A sum of squares for a Kitaev–Γ model on two triangles that share a side

Each site has a spin ½ with Pauli matrices X, Y, Z, and a string is a product of these. Enclose the lowest eigenvalue E₀ of
  (a) H = −2X₁X₂ − 2Z₁Z₃ − 2Y₂Y₃ − 2Z₂Z₄ − 2X₃X₄ − Y₁Z₂ − Z₁Y₂ − X₁Y₃ − Y₁X₃ + X₂Z₃ + Z₂X₃ − X₂Y₄ − Y₂X₄ − Y₃Z₄ − Z₃Y₄
  (b) H = −4X₁X₂ − 4Y₁Y₃ − 4Z₂Z₃ − 4Y₂Y₄ − 4X₃X₄ + Y₁Z₂ + Z₁Y₂ + X₁Z₃ + Z₁X₃ + X₂Y₃ + Y₂X₃ + X₂Z₄ + Z₂X₄ + Y₃Z₄ + Z₃Y₄

Bounds are rounded outwards (lower ones down, upper ones up). Unless stated otherwise, percentages come from the rounded numbers as printed.

(a) Giving each term its own lowest eigenvalue, E₀ ≥ −20. The aim is to write the energy as a constant plus squares A†A, whose means cannot be negative. H is unchanged by the site permutation (1 4)(2 3). Average the ground state over the group that this generates, and write ≃ between operators that then have equal means. Then H ≃ −4X₁X₂ − 4Z₁Z₃ − 2Y₂Y₃ − 2Y₁Z₂ − 2Z₁Y₂ − 2X₁Y₃ − 2Y₁X₃ + 2Z₂X₃. In A†A, two strings with real coefficients leave a cross term only if they commute, and a relative factor i reverses that. Take
  A₁ = Z₁Z₃ − X₁Y₃
    A₁² = 2 − 2Y₁X₃
  A₂ = 3Y₂ − 8Y₃ + 2Z₄ − iY₁X₂ + 6iZ₁X₃ − iY₂X₃ − 4iZ₃X₄ + iZ₂Y₄
    A₂†A₂ = 132 − 48Y₂Y₃ + 12Y₂Z₄ − 6Y₁Z₂ − 6X₂Y₄ − 32Y₃Z₄ − 96Z₁Z₃ + 16Y₂Z₃ − 64X₃X₄ + 16Z₃Y₄ + 4Z₂X₄ + 8Y₁X₂Z₃X₄ − 12Z₁Y₂ + 12Z₁Z₂X₃Y₄ ≃ 132 − 48Y₂Y₃ + 12Z₁Y₃ + 10Y₁Z₂ − 6Y₁X₃ − 44Z₁Y₂ − 96Z₁Z₃ + 16Y₂Z₃ − 64X₁X₂ + 4X₁Z₃ + 8Y₁X₂Z₃X₄ + 12Y₁X₂Z₃Z₄
  A₃ = 12Y₂ − Z₄ − 9X₄ − 10iY₁X₂ − 8iX₁X₃ + 10iX₂X₃ − 4iY₂Z₃ + 2iZ₃X₄ + 3iZ₃Z₄
    A₃†A₃ = 519 − 48Y₂Z₄ − 232Y₂X₄ − 240Y₁Z₂ + 240Z₂X₃ − 50Z₃Y₄ − 200Y₁X₃ − 40Y₁X₂Z₃X₄ − 60Y₁X₂Z₃Z₄ − 160X₁X₂ − 80Z₂Y₃ ≃ 519 − 48Z₁Y₃ − 232X₁Y₃ − 290Y₁Z₂ + 240Z₂X₃ − 200Y₁X₃ − 40Y₁X₂Z₃X₄ − 60Y₁X₂Z₃Z₄ − 160X₁X₂ − 80Y₂Z₃
Let W = 5A₁² + 5A₂†A₂ + A₃†A₃, and compare it with the energy term by term:
operator | coefficient in W | in 120H
X₁X₂ | 5·(−64) − 160 = −480 | −480
Z₁Z₃ | 5·(−96) = −480 | −480
Y₂Y₃ | 5·(−48) = −240 | −240
Y₁Z₂ | 5·10 − 290 = −240 | −240
Z₁Y₂ | 5·(−44) = −220 | −240
X₁Y₃ | −232 | −240
Y₁X₃ | 5·(−2) + 5·(−6) − 200 = −240 | −240
Z₂X₃ | 240 | 240
Z₁Y₃ | 5·12 − 48 = 12 | 0
Y₂Z₃ | 5·16 − 80 = 0 | 0
X₁Z₃ | 5·4 = 20 | 0
Y₁X₂Z₃X₄ | 5·8 − 40 = 0 | 0
Y₁X₂Z₃Z₄ | 5·12 − 60 = 0 | 0
1 | 5·2 + 5·132 + 519 = 1189 | 0
So 120H ≃ W − 1189 − 20Z₁Y₂ − 8X₁Y₃ − 12Z₁Y₃ − 20X₁Z₃. As ⟨W⟩ ≥ 0 and no string's mean exceeds 1 in size, E₀ ≥ (−1189 − 20 − 8 − 12 − 20)/120 = −1249/120 ≥ −10.4084.

For an upper bound, start from the state with Y₁X₃ = Z₁Z₃ = Z₂Z₄ = X₂Y₄ = 1. With c = cos θ and s = sin θ, U = exp(iθG/2) has U†PU = cP + i·sPG if P anticommutes with G. Apply U in turn for
  G = Z₁X₂X₃, c₁ = 24/25, s₁ = 7/25
  G = X₂X₃Z₄, c₂ = 24/25, s₂ = 7/25
  G = Z₁Y₂X₃, c₃ = 24/25, s₃ = 7/25
  G = X₁Y₂X₃, c₄ = 40/41, s₄ = −9/41
Only products of the fixed strings have nonzero means in the starting state, so ⟨X₁X₂⟩ = s₁c₄ = 56/205, ⟨Z₁Z₃⟩ = c₁c₂c₃ = 13824/15625, ⟨Y₂Y₃⟩ = c₁c₂s₃c₄ = 32256/128125, ⟨Z₂Z₄⟩ = c₁c₂c₃c₄ = 110592/128125, ⟨X₃X₄⟩ = s₂ = 7/25, ⟨Y₁Z₂⟩ = ⟨X₂Z₃⟩ = ⟨Y₃Z₄⟩ = ⟨Z₃Y₄⟩ = 0, ⟨Z₁Y₂⟩ = −c₁c₃s₄ = 5184/25625, ⟨X₁Y₃⟩ = c₂c₄ = 192/205, ⟨Y₁X₃⟩ = c₁c₃c₄ = 4608/5125, ⟨Z₂X₃⟩ = s₁s₄ = −63/1025, ⟨X₂Y₄⟩ = c₂c₃c₄ = 4608/5125, ⟨Y₂X₄⟩ = c₁ = 24/25. This gives ⟨H⟩ = −2·(56/205) − 2·(13824/15625) − 2·(32256/128125) − 2·(110592/128125) − 2·(7/25) − 5184/25625 − 192/205 − 4608/5125 − 63/1025 − 4608/5125 − 24/25 ≤ −9.0642.

Hence −10.4084 ≤ E₀ ≤ −9.0642, a gap of 15% of the trial energy's depth below the spectrum's mean (at 0). Numerically (uncertified) E₀ ≈ −9.7017, so the lower bound has 53% of the slack. Of the unrounded lower bound's slack in the ground state, in shares rounded to add up, the squares in turn hold 6%, 23%, 23%, and the leftover terms 48%.

(b) Term by term, E₀ ≥ −30. Average as before. Then H ≃ −8X₁X₂ − 8Y₁Y₃ − 4Z₂Z₃ + 2Y₁Z₂ + 2Z₁Y₂ + 2X₁Z₃ + 2Z₁X₃ + 2Y₂X₃. Take
  A₁ = X₂X₃ − 2X₂Z₃ + 2Y₂Y₃ + 2Y₂Z₄ − 2Z₃Z₄ − 2X₂Y₄ − 2Y₃Y₄
    A₁² = 25 − 4Z₂Z₃ − 4X₃Y₄ − 8Z₂X₃ + 8X₂Z₄ + 8Z₃Y₄ + 8Y₃Z₄ − 8Y₂Y₄ − 8Y₂Z₃ + 8Z₂X₄ − 8X₃X₄ + 8X₂Y₃ ≃ 25 − 4Z₂Z₃ − 4Y₁X₂ − 8Z₂X₃ + 8Z₁X₃ + 8Y₁Z₂ + 8Z₁Y₂ − 8Y₁Y₃ − 8Y₂Z₃ + 8X₁Z₃ − 8X₁X₂ + 8Y₂X₃
  A₂ = 2Y₃ + 10Z₂ − 3Z₃ + 2X₃ − 6iX₁Y₂ + iY₁Y₂ + 6iX₂Y₄
    A₂†A₂ = 190 + 40Z₂Y₃ − 60Z₂Z₃ + 40Z₂X₃ − 120X₁X₂ + 20Y₁X₂ − 120Y₂Y₄ ≃ 190 + 40Y₂Z₃ − 60Z₂Z₃ + 40Z₂X₃ − 120X₁X₂ + 20Y₁X₂ − 120Y₁Y₃
Let W = 5A₁² + A₂†A₂:
operator | in W | in 20H
X₁X₂ | 5·(−8) − 120 = −160 | −160
Y₁Y₃ | 5·(−8) − 120 = −160 | −160
Z₂Z₃ | 5·(−4) − 60 = −80 | −80
Y₁Z₂ | 5·8 = 40 | 40
Z₁Y₂ | 5·8 = 40 | 40
X₁Z₃ | 5·8 = 40 | 40
Z₁X₃ | 5·8 = 40 | 40
Y₂X₃ | 5·8 = 40 | 40
Y₁X₂ | 5·(−4) + 20 = 0 | 0
Z₂X₃ | 5·(−8) + 40 = 0 | 0
Y₂Z₃ | 5·(−8) + 40 = 0 | 0
1 | 5·25 + 190 = 315 | 0
So 20H ≃ W − 315. As ⟨W⟩ ≥ 0, E₀ ≥ −63/4 = −15.75.

For an upper bound, start from the state with X₁X₂ = X₃X₄ = 1, Y₁Z₂ = Z₃Y₄ = −1. Apply U in turn for
  G = Y₁X₃Y₄, c₁ = 12/13, s₁ = −5/13
  G = Y₁X₂Y₄, c₂ = 12/13, s₂ = −5/13
  G = X₁Y₂Z₃, c₃ = 12/13, s₃ = 5/13
Then ⟨X₁X₂⟩ = ⟨X₃X₄⟩ = c₁c₂c₃ = 1728/2197, ⟨Y₁Y₃⟩ = −s₁ = 5/13, ⟨Z₂Z₃⟩ = c₁c₂s₃ = 720/2197, ⟨Y₂Y₄⟩ = −s₂ = 5/13, ⟨Y₁Z₂⟩ = −c₂ = −12/13, ⟨Z₁Y₂⟩ = −c₁c₃ = −144/169, ⟨X₁Z₃⟩ = ⟨Z₁X₃⟩ = ⟨X₂Y₃⟩ = ⟨Y₂X₃⟩ = ⟨X₂Z₄⟩ = ⟨Z₂X₄⟩ = 0, ⟨Y₃Z₄⟩ = −c₂c₃ = −144/169, ⟨Z₃Y₄⟩ = −c₁ = −12/13. This gives ⟨H⟩ = −4·(1728/2197) − 4·(5/13) − 4·(720/2197) − 4·(5/13) − 4·(1728/2197) − 12/13 − 144/169 − 144/169 − 12/13 ≤ −14.2303.

Hence −15.75 ≤ E₀ ≤ −14.2303, a gap of 11% of the trial energy's depth below the spectrum's mean (at 0). Numerically E₀ ≈ −15.1004, so the upper bound has 57% of the slack. The squares hold 53%, 47%.